The spectral gap from a supersymmetric partner

(a) On the line let W = 2x³ − x² − x and H₋ = −d²/dx² + W² − W′. Bound the gap Δ above its ground state.
(b) As in (a), with W = 2x³ − 3x²/2 − x.
(c) As in (a), with W = 2x³ − 2x² − x.

Bounds are rounded outwards (lower ones down, upper ones up). Percentages come from the rounded numbers as printed.

(a) With Q = d/dx + W, H₋ = Q†Q annihilates the normalizable exp(−∫W). QQ† has the same spectrum without that zero, so Δ is the lowest level of H = QQ† = −d²/dx² + V, with V = W² + W′. Here V = 4x⁶ − 4x⁵ − 3x⁴ + 2x³ + 7x² − 2x − 1.

The Bakry–Émery bound Δ ≥ inf 2W′ says nothing, as 2W′ = 12x² − 4x − 2 gets down to about −2.3.

For real w(x), integrating ‖ψ′ + wψ‖² by parts gives H = A†A + U, with A = d/dx + w and U = V + w′ − w². As A†A ≥ 0, Δ ≥ inf U, and a number lies under U if the difference can be written with no negative term.

With w = ax, U = 4x⁶ − 4x⁵ − 3x⁴ + 2x³ + (7 − a²)x² − 2x + a − 1, and inf U is largest near a = 2.07. For w = 2x,
  w′ = 2 and w² = 4x²
  U = 4x⁶ − 4x⁵ − 3x⁴ + 2x³ + 3x² − 2x + 1
  U − 2/3 = 4x⁶ − 4x⁵ − 3x⁴ + 2x³ + 3x² − 2x + 1/3 = (x − 1/3)²[4(x² − x/6 − 2/3)² + (8/9)(x − 11/12)² + 421/1026] + (1/19)(x + 10/27)² ≥ 0
so Δ ≥ 2/3 > 0.666.

With w = bx + a, U = 4x⁶ − 4x⁵ − 3x⁴ + 2x³ + (7 − b²)x² − (2ab + 2)x − a² + b − 1, and inf U is largest near a = −0.408 and b = 2.45. For w = 61x/25 − 2/5,
  w′ = 61/25 and w² = 3721x²/625 − 244x/125 + 4/25
  U = 4x⁶ − 4x⁵ − 3x⁴ + 2x³ + 654x²/625 − 6x/125 + 32/25
  U − 19/15 = (27/625)(x − 5/9)² + 4x²(x² − x/2 − 1/2)² + 2x²/625 ≥ 0
so Δ ≥ 19/15 > 1.266.

No orthogonality is needed for an upper bound on the partner. Take ψ = φ = e^(−3(x − 1/6)²/2), so that ψ′/φ = 1/2 − 3x. Averaging over the normalized φ², x is Gaussian with mean 1/6 and variance 1/6, so ⟨x⟩ = 1/6, ⟨x²⟩ = 7/36, ⟨x³⟩ = 19/216, ⟨x⁴⟩ = 145/1296, ⟨x⁵⟩ = 601/7776 and ⟨x⁶⟩ = 4951/46656. Then
  kinetic = ⟨9x² − 3x + 1/4⟩ = 7/4 − 1/2 + 1/4 = 3/2
  potential = ⟨4x⁶ − 4x⁵ − 3x⁴ + 2x³ + 7x² − 2x − 1⟩ = 4951/11664 − 601/1944 − 145/432 + 19/108 + 49/36 − 1/3 − 1 = −97/5832
and Δ ≤ 3/2 − 97/5832 = 8651/5832 < 1.484.

So 1.266 ≤ Δ ≤ 1.484, a gap of 15% of Δ itself. Numerically (uncertified) Δ ≈ 1.4547. On the same scale the lower bounds 0.666 and 1.266 miss it by 54% and 13%, and the upper by 2.0%.

(b) Here V = 4x⁶ − 6x⁵ − 7x⁴/4 + 3x³ + 7x² − 3x − 1.

The Bakry–Émery bound Δ ≥ inf 2W′ says nothing, as 2W′ = 12x² − 6x − 2 gets down to about −2.8.

With w = ax, U = 4x⁶ − 6x⁵ − 7x⁴/4 + 3x³ + (7 − a²)x² − 3x + a − 1, and inf U is largest near a = 1.95. For w = 11x/6,
  w′ = 11/6 and w² = 121x²/36
  U = 4x⁶ − 6x⁵ − 7x⁴/4 + 3x³ + 131x²/36 − 3x + 5/6
  U − 13/48 = (x − 3/8)²[(x − 9/8)²[4(x + 3/4)² + 5/8] + (x − 9/16)² + 23/512] + 2585x²/9216 ≥ 0
so Δ ≥ 13/48 > 0.270.

With w = bx + a, U = 4x⁶ − 6x⁵ − 7x⁴/4 + 3x³ + (7 − b²)x² − (2ab + 3)x − a² + b − 1, and inf U is largest near a = −0.603 and b = 2.44. For w = 61x/25 − 3/5,
  w′ = 61/25 and w² = 3721x²/625 − 366x/125 + 9/25
  U = 4x⁶ − 6x⁵ − 7x⁴/4 + 3x³ + 654x²/625 − 9x/125 + 27/25
  U − 21/20 = (27/625)(x − 5/6)² + 4x²(x² − 3x/4 − 1/2)² + 2x²/625 ≥ 0
so Δ ≥ 21/20 = 1.05.

Take ψ = φ = e^(−4(x − 1/4)²/3), so that ψ′/φ = 2/3 − 8x/3. Averaging over the normalized φ², x is Gaussian with mean 1/4 and variance 3/16, so ⟨x⟩ = 1/4, ⟨x²⟩ = 1/4, ⟨x³⟩ = 5/32, ⟨x⁴⟩ = 23/128, ⟨x⁵⟩ = 83/512 and ⟨x⁶⟩ = 107/512. Then
  kinetic = ⟨64x²/9 − 32x/9 + 4/9⟩ = 16/9 − 8/9 + 4/9 = 4/3
  potential = ⟨4x⁶ − 6x⁵ − 7x⁴/4 + 3x³ + 7x² − 3x − 1⟩ = 107/128 − 249/256 − 161/512 + 15/32 + 7/4 − 3/4 − 1 = 9/512
and Δ ≤ 4/3 + 9/512 = 2075/1536 < 1.351.

So 1.050 ≤ Δ ≤ 1.351, a gap of 23% of Δ itself. Numerically (uncertified) Δ ≈ 1.3243. On the same scale the lower bounds 0.270 and 1.050 miss it by 80% and 21%, and the upper by 2.0%.

(c) Here V = 4x⁶ − 8x⁵ + 4x³ + 7x² − 4x − 1.

The Bakry–Émery bound Δ ≥ inf 2W′ says nothing, as 2W′ = 12x² − 8x − 2 gets down to about −3.3.

With w = bx + a, U = 4x⁶ − 8x⁵ + 4x³ + (7 − b²)x² − (2ab + 4)x − a² + b − 1, and inf U is largest near a = −0.746 and b = 2.39. For w = 12x/5 − 4/5,
  w′ = 12/5 and w² = 144x²/25 − 96x/25 + 16/25
  U = 4x⁶ − 8x⁵ + 4x³ + 31x²/25 − 4x/25 + 19/25
  U − 11/15 = 4x⁶ − 8x⁵ + 4x³ + 31x²/25 − 4x/25 + 2/75 = (6/25)(x − 1/3)² + 4x²(x² − x − 1/2)² ≥ 0
so Δ ≥ 11/15 > 0.733.

Take ψ = (1 + 3x/4)φ with φ = e^(−9x²/8), so that ψ′/φ = −27x²/16 − 9x/4 + 3/4. Averaging over the normalized φ², x is Gaussian with mean 0 and variance 2/9, so ⟨x⟩ = 0, ⟨x²⟩ = 2/9, ⟨x³⟩ = 0, ⟨x⁴⟩ = 4/27, ⟨x⁵⟩ = 0, ⟨x⁶⟩ = 40/243, ⟨x⁷⟩ = 0 and ⟨x⁸⟩ = 560/2187. Then
  norm = ⟨9x²/16 + 3x/2 + 1⟩ = 1/8 + 1 = 9/8
  kinetic = ⟨729x⁴/256 + 243x³/32 + 81x²/32 − 27x/8 + 9/16⟩ = 27/64 + 9/16 + 9/16 = 99/64
  potential = ⟨9x⁸/4 + 3x⁷/2 − 8x⁶ − 23x⁵/4 + 159x⁴/16 + 49x³/4 + 7x²/16 − 11x/2 − 1⟩ = 140/243 − 320/243 + 53/36 + 7/72 − 1 = −37/216
and Δ ≤ (99/64 − 37/216)/(9/8) = 2377/1944 < 1.223.

So 0.733 ≤ Δ ≤ 1.223, a gap of 41% of Δ itself. Numerically (uncertified) Δ ≈ 1.2023. On the same scale the lower bound misses it by 39%, and the upper by 1.7%.